BH₂⁶⁺ as a symmetric line: a lower bound from the local energy of a combination of Slater functions

An electron moves around these fixed nuclei, with positions (x, y, z) in bohr:
  1: charge 5 at (0, 0, 0)
  2: charge 1 at (0, 0, 0.8)
  3: charge 1 at (0, 0, −0.8)
E is the ground-state energy. In atomic units, without the constant repulsion between the nuclei, H = −∇²/2 + V, where V is the sum over the nuclei of −(charge)/(distance from the nucleus). Write Δ for ∇².
A variational calculation with many Gaussians gives E ≈ −15.002 (computed). The task is to prove a lower bound without a basis set.

Terms that are alike share a coefficient, and are written as sums:
  Σ is over all the nuclei
  Σ_A is over nucleus 1
  Σ_B is over nuclei 2 and 3
  Σ_K is over the pairs (1, 2) and (1, 3), 0.80 apart
  Σ_L is over the pair (2, 3), 1.6 apart
  Σ_T is over the triple (1, 2, 3)
Inside a sum, a, b and d are the electron's distances from the first, second and third nucleus. So |∇a| = 1 and Δa = 2/a, and c = ∇a·∇b is the cosine of the angle between the directions to the two nuclei. Also r² = x² + y² + z².

For a positive function P, which may have cusps but no kink across a surface, the local energy of φ = P is
  W = Hφ/φ = V − ΔP/(2P).
For any state ψ, integration by parts gives ⟨ψ|H − W|ψ⟩ = ∫|∇ψ − ψ∇φ/φ|²/2 ≥ 0, so E ≥ inf W (Barta's inequality). If P is a linear combination of fixed functions, W ≥ a given bound is one linear constraint on the coefficients for each point, so the best bound comes from linear programs, and needs no integrals. Only a few constraints are active. Adding a multiple of f to P changes W at the rate ((V − W)f − Δf/2)/P. The sum of these rates, weighted by the active constraints' Lagrange multipliers, is the rate at which the best bound starts to change, so it gives the coefficient's sign. The exception is an f that outgrows P far away, as a negative coefficient would then make P negative. Limits are for ε → 0⁺. Where W diverges, the constraint is that its leading coefficient is not negative, and the rates are those of that coefficient. The rates use the printed coefficients. Multipliers and optimized values are only computed. The multipliers add up to 1, apart from those where W diverges, and negligible ones are left out. “Proved” means that P > 0 and W ≥ the bound were verified for all configurations by interval arithmetic on boxes, with 1/r as a coordinate far away, and with each pole bounded through its coefficient. Proved bounds are rounded down, and the gaps and their percentages come from the bounds and E as printed.

Far away, W tends to −k²/2 if P falls off as exp(−kr), so the bound can only approach E if k ≤ √(−2E) ≈ 5.48. Start with equal orbitals on all the nuclei, P = Σ(exp(−5a)). At a nucleus, W has a pole with coefficient 5/P minus the charge. For one nucleus of each kind:
  nucleus 1: P ≈ 1.037, coefficient −0.178
  nucleus 2: P ≈ 1.019, coefficient 3.907
A negative pole leaves W unbounded below, so this gives no bound.

Each new term comes from a scan of simple ones, with exponents and constants sized from the variational calculation. Every candidate in turn is added, with all the coefficients roughly optimized, and is set aside if that fails or makes them very large. One of the rest is picked by how close its bound comes to the computed E, with a penalty for a long formula. The other candidates shown are sampled afterwards, favouring those that gain, but leaving out any that beat it or nearly tie. Pairs of the candidates shown are tried too, though some may be skipped. A pair is kept only if it looks clearly better than those tried that include the term picked and have no tiny coefficient. The search also tries dropping a term that it added earlier. These tries are reported only when they are adopted.

Round 1. About 70 candidates are tried for a term βf, including these:
  f = Σ_A(exp(−10a)), Δf = Σ_A((100 − 20/a) exp(−10a)).
  f = Σ_K(a exp(−5b)), Δf = Σ_K((2/a − 10a/b + 25a − 10c) exp(−5b)). It outgrows P far away, so β ≥ 0.
  f = Σ_A(exp(−5a)/(1 + a)), Δf = Σ_A((−10/(a(1 + a)) + 25/(1 + a) − 2/(a(1 + a)²) + 10/(1 + a)² + 2/(1 + a)³) exp(−5a)).
  f = exp(−5√(0.05 + r²)), Δf = (25r²/(0.05 + r²) + 5r²/((0.05 + r²)√(0.05 + r²)) − 15/√(0.05 + r²)) exp(−5√(0.05 + r²)).
  f = Σ_L(exp(−4a − b) + exp(−a − 4b)), Δf = Σ_L((−8/a − 2/b + 17 + 8c) exp(−4a − b) + (−2/a − 8/b + 17 + 8c) exp(−a − 4b)).
  f = Σ_L(exp(−5a − 5b)), Δf = Σ_L((−10/a − 10/b + 50 + 50c) exp(−5a − 5b)).
With all the coefficients optimized again:
  f | best β | bound
  Σ_A(exp(−10a)) | 0.037 | −17.6
  Σ_K(a exp(−5b)) | no bound
  Σ_A(exp(−5a)/(1 + a)) | 0.97 | −17.3
  exp(−5√(0.05 + r²)) | −0.11 | −17.8
  Σ_L(exp(−4a − b) + exp(−a − 4b)) | −1.0 | −18.0
  Σ_L(exp(−5a − 5b)) | −110 | −19.1
Keep Σ_A(exp(−5a)/(1 + a)), so that P = Σ(exp(−5a)) + β Σ_A(exp(−5a)/(1 + a)).
With β = 1, E ≥ −17.4 is proved, which leaves a gap of 2.4 to the computed E.
At the optimum, the active constraint is:
  (1) (0, 0, 0.3), 0.30 from nucleus 1: multiplier 1

Round 2. About 70 candidates are tried for a term γf, including these:
  f = Σ_K(exp(−2.5a − 2.5b)/(a + b)), Δf = Σ_K((−5/(a(a + b)) − 5/(b(a + b)) + 12.5(1 + c)/(a + b) − 2/(a(a + b)²) − 2/(b(a + b)²) + 10(1 + c)/(a + b)² + 4(1 + c)/(a + b)³) exp(−2.5a − 2.5b)).
  f = Σ_K(b exp(−5a)), Δf = Σ_K((2/b − 10b/a + 25b − 10c) exp(−5a)). It outgrows P far away, so γ ≥ 0.
  f = Σ_B(a² exp(−15a)), Δf = Σ_B((6 − 90a + 225a²) exp(−15a)).
  f = Σ_L(b exp(−5a) + a exp(−5b)), Δf = Σ_L((2/b − 10b/a + 25b − 10c) exp(−5a) + (2/a − 10a/b + 25a − 10c) exp(−5b)). It outgrows P far away, so γ ≥ 0.
  f = Σ_B(exp(−5a)), Δf = Σ_B((25 − 10/a) exp(−5a)).
With all the coefficients optimized again:
  f | rate at (1) | best γ | bound
  Σ_K(exp(−2.5a − 2.5b)/(a + b)) | 5.8 | 0.22 | −16.54
  Σ_K(b exp(−5a)) | 0.068 | 0.84 | −17.29
  Σ_B(a² exp(−15a)) | −0.011 | −67 | −16.74
  Σ_L(b exp(−5a) + a exp(−5b)) | −2.0 | no gain (meaning under about 1% of what is left to gain)
  Σ_B(exp(−5a)) | −0.90 | −0.91 | −15.87
Keep Σ_B(exp(−5a)), so that P = Σ(exp(−5a)) + β Σ_A(exp(−5a)/(1 + a)) + γ Σ_B(exp(−5a)).
With γ = −0.9 and β = 0.02, E ≥ −15.88 is proved, which leaves a gap of 0.88.
At the optimum, the active constraints are:
  (1) (0, 0, 0.404), 0.40 from nuclei 1 and 2: multiplier 1
  (2) (ε, 0, 0), on nucleus 1: the coefficient of 1/ε in W, multiplier 1.5

Round 3. So far k = 5. Try other values in P = Σ(exp(−ka)) + β Σ_A(exp(−ka)/(1 + a)) + γ Σ_B(exp(−ka)), optimizing the coefficients for each:
  k = 3.9: no bound
  k = 4.3: set aside (meaning that the optimization failed, or made a coefficient far larger)
  k = 4.7: −15.63
  k = 5: −15.87
  k = 5.1: −15.98
  k = 5.4: −16.37
Keep k = 4.7, so that P = Σ(exp(−4.7a)) + β Σ_A(exp(−4.7a)/(1 + a)) + γ Σ_B(exp(−4.7a)).
With γ = −0.9 and β = 0.49, E ≥ −15.65 is proved, which leaves a gap of 0.65.
At the optimum, the active constraints are:
  (1) (0, 0, 0.41), 0.39 from nucleus 2: multiplier 0.88
  (2) (0, 0, 0.05), 0.050 from nucleus 1: multiplier 0.12

Round 4. About 70 candidates are tried for a term δf, including these:
  f = Σ_K(exp(−2.35a − 2.35b)/(a + b)), Δf = Σ_K((−4.7/(a(a + b)) − 4.7/(b(a + b)) + 11.045(1 + c)/(a + b) − 2/(a(a + b)²) − 2/(b(a + b)²) + 9.4(1 + c)/(a + b)² + 4(1 + c)/(a + b)³) exp(−2.35a − 2.35b)).
  f = Σ_K((b² − a²) exp(−10b)), Δf = Σ_K((20a²/b − 60b − 100a² + 40ac + 100b²) exp(−10b)).
  f = Σ_L(ab exp(−2.35a − 2.35b)), Δf = Σ_L((2a/b + 2b/a − 4.7a(2 + c) − 4.7b(2 + c) + 2c + 11.045ab(1 + c)) exp(−2.35a − 2.35b)). It outgrows P far away, so δ ≥ 0.
  f = Σ_K(exp(−4.7a)/(1 + b)), Δf = Σ_K((−9.4/(a(1 + b)) + 22.09/(1 + b) − 2/(b(1 + b)²) + 9.4c/(1 + b)² + 2/(1 + b)³) exp(−4.7a)).
  f = Σ_K(ab exp(−7.5a − 7.5b)), Δf = Σ_K((2a/b + 2b/a − 15a(2 + c) − 15b(2 + c) + 2c + 112.5ab(1 + c)) exp(−7.5a − 7.5b)).
  f = z² exp(−4.7√(0.2 + r²))/(0.2 + r²), Δf = (2/(0.2 + r²) − 32.9z²/((0.2 + r²)√(0.2 + r²)) − 14z²/(0.2 + r²)² + 22.09r²z²/(0.2 + r²)² + 23.5r²z²/((0.2 + r²)²√(0.2 + r²)) + 8r²z²/(0.2 + r²)³) exp(−4.7√(0.2 + r²)).
With all the coefficients optimized again:
  f | rates at (1), (2) | weighted sum | best δ | bound
  Σ_K(exp(−2.35a − 2.35b)/(a + b)) | 16, −6.3 | 13 | 0.053 | −15.27
  Σ_K((b² − a²) exp(−10b)) | 1.6, −0.038 | 1.4 | 0.042 | −15.58
  Σ_L(ab exp(−2.35a − 2.35b)) | 0.149, −1.05 | 0.0051 | no gain
  Σ_K(exp(−4.7a)/(1 + b)) | 2.1, −2.6 | 1.5 | 0.84 | −15.23
  Σ_K(ab exp(−7.5a − 7.5b)) | 0.058, −0.030 | 0.047 | 35 | −15.25
  z² exp(−4.7√(0.2 + r²))/(0.2 + r²) | 2.7, −0.53 | 2.3 | 0.25 | −15.36
Keep Σ_K(exp(−4.7a)/(1 + b)), so that P = Σ(exp(−4.7a)) + β Σ_A(exp(−4.7a)/(1 + a)) + γ Σ_B(exp(−4.7a)) + δ Σ_K(exp(−4.7a)/(1 + b)).
With δ = 0.8, γ = −0.96 and β = 1.2, E ≥ −15.24 is proved, which leaves a gap of 0.24.
At the optimum, the active constraints are:
  (1) (0.18, 0, 0), 0.18 from nucleus 1: multiplier 0.95
  (2) (0, 0, 0.55), 0.25 from nucleus 2: multiplier 0.05

Round 5. About 70 candidates are tried for a term ηf, including these:
  f = Σ_L(exp(−2.35a − 2.35b)), Δf = Σ_L((−4.7/a − 4.7/b + 11.045(1 + c)) exp(−2.35a − 2.35b)).
  f = Σ_K((a² − b²) exp(−10a)), Δf = Σ_K((−60a + 20b²/a + 100a² − 100b² + 40bc) exp(−10a)).
  f = exp(−4.7√(0.05 + r²)), Δf = (22.09r²/(0.05 + r²) + 4.7r²/((0.05 + r²)√(0.05 + r²)) − 14.1/√(0.05 + r²)) exp(−4.7√(0.05 + r²)).
  f = Σ_L((a − b) exp(−4.7a) + (b − a) exp(−4.7b)), Δf = Σ_L((2/a − 9.4(a − b)/a − 2/b + 9.4(c − 1) + 22.09(a − b)) exp(−4.7a) + (−2/a + 2/b − 9.4(b − a)/b + 9.4(c − 1) + 22.09(b − a)) exp(−4.7b)).
With all the coefficients optimized again:
  f | rates at (1), (2) | weighted sum | best η | bound
  Σ_L(exp(−2.35a − 2.35b)) | −0.17, 1.3 | −0.097 | −0.94 | −15.186
  Σ_K((a² − b²) exp(−10a)) | 1.6, 0.72 | 1.6 | 0.10 | −15.130
  exp(−4.7√(0.05 + r²)) | 0.42, 0.10 | 0.40 | 3.7 | −15.114
  Σ_L((a − b) exp(−4.7a) + (b − a) exp(−4.7b)) | 0.305, −5.41 | 0.019 | no gain
Keep exp(−4.7√(0.05 + r²)), so that P = Σ(exp(−4.7a)) + β Σ_A(exp(−4.7a)/(1 + a)) + γ Σ_B(exp(−4.7a)) + δ Σ_K(exp(−4.7a)/(1 + b)) + η exp(−4.7√(0.05 + r²)).
With η = 4, δ = 10, γ = −0.5 and β = 18, E ≥ −15.117 is proved, which leaves a gap of 0.12.
At the optimum, the active constraints are:
  (1) (0.28, 0, 0), 0.28 from nucleus 1: multiplier 0.51
  (2) (0.1, 0, 0), 0.10 from nucleus 1: multiplier 0.27
  (3) (0.24, 0, 0.49), 0.39 from nucleus 2: multiplier 0.22

Round 6. The term Σ_B(exp(−4.7a)) now adds little, as the others alone can reach −15.115.
Drop it, so that P = Σ(exp(−4.7a)) + β Σ_A(exp(−4.7a)/(1 + a)) + δ Σ_K(exp(−4.7a)/(1 + b)) + η exp(−4.7√(0.05 + r²)).
With η = 8, δ = 19 and β = 34.8, E ≥ −15.117 is proved, which leaves a gap of 0.12.
At the optimum, the active constraints are:
  (1) (0.3, 0, 0), 0.30 from nucleus 1: multiplier 0.75
  (2) (0.09, 0, 0), 0.090 from nucleus 1: multiplier 0.25

Round 7. About 70 candidates are tried for a term γf, including these:
  f = Σ_K(ab exp(−5a − 5b)), Δf = Σ_K((2a/b + 2b/a − 10a(2 + c) − 10b(2 + c) + 2c + 50ab(1 + c)) exp(−5a − 5b)).
  f = Σ_K(exp(−4.7a − 2.35b)), Δf = Σ_K((−9.4/a − 4.7/b + 5.5225(5 + 4c)) exp(−4.7a − 2.35b)).
  f = z² exp(−10√(0.05 + r²)), Δf = (2 + 100r²z²/(0.05 + r²) + 10r²z²/((0.05 + r²)√(0.05 + r²)) − 70z²/√(0.05 + r²)) exp(−10√(0.05 + r²)).
  f = Σ_A(a² exp(−10a)), Δf = Σ_A((6 − 60a + 100a²) exp(−10a)).
  f = exp(−10√(0.2 + r²)), Δf = (100r²/(0.2 + r²) + 10r²/((0.2 + r²)√(0.2 + r²)) − 30/√(0.2 + r²)) exp(−10√(0.2 + r²)).
  f = Σ_T(exp(−1.6a − 1.6b − 1.6d)).
  f = Σ_A(a exp(−15a)), Δf = Σ_A((2/a − 60 + 225a) exp(−15a)).
The rates are left out, because not all their weighted sums are reliable.
With all the coefficients optimized again:
  f | best γ | bound
  Σ_K(ab exp(−5a − 5b)) | 80 | −15.083
  Σ_K(exp(−4.7a − 2.35b)) | no gain
  z² exp(−10√(0.05 + r²)) | −150 | −15.070
  Σ_A(a² exp(−10a)) | −9.1 | −15.113
  exp(−10√(0.2 + r²)) | no gain
  Σ_T(exp(−1.6a − 1.6b − 1.6d)) | 5.9 | −15.108
  Σ_A(a exp(−15a)) | 1.7 | −15.111
Keep z² exp(−10√(0.05 + r²)), so that P = Σ(exp(−4.7a)) + β Σ_A(exp(−4.7a)/(1 + a)) + δ Σ_K(exp(−4.7a)/(1 + b)) + η exp(−4.7√(0.05 + r²)) + γz² exp(−10√(0.05 + r²)).
With γ = −150, η = 12, δ = 67 and β = 70.3, E ≥ −15.071 is proved, which leaves a gap of 0.069.

In all, P = Σ(exp(−4.7a)) + 70.3 Σ_A(exp(−4.7a)/(1 + a)) + 67 Σ_K(exp(−4.7a)/(1 + b)) + 12 exp(−4.7√(0.05 + r²)) − 150z² exp(−10√(0.05 + r²))
gives E ≥ −15.071. The gap is 0.46% of the binding energy, −E.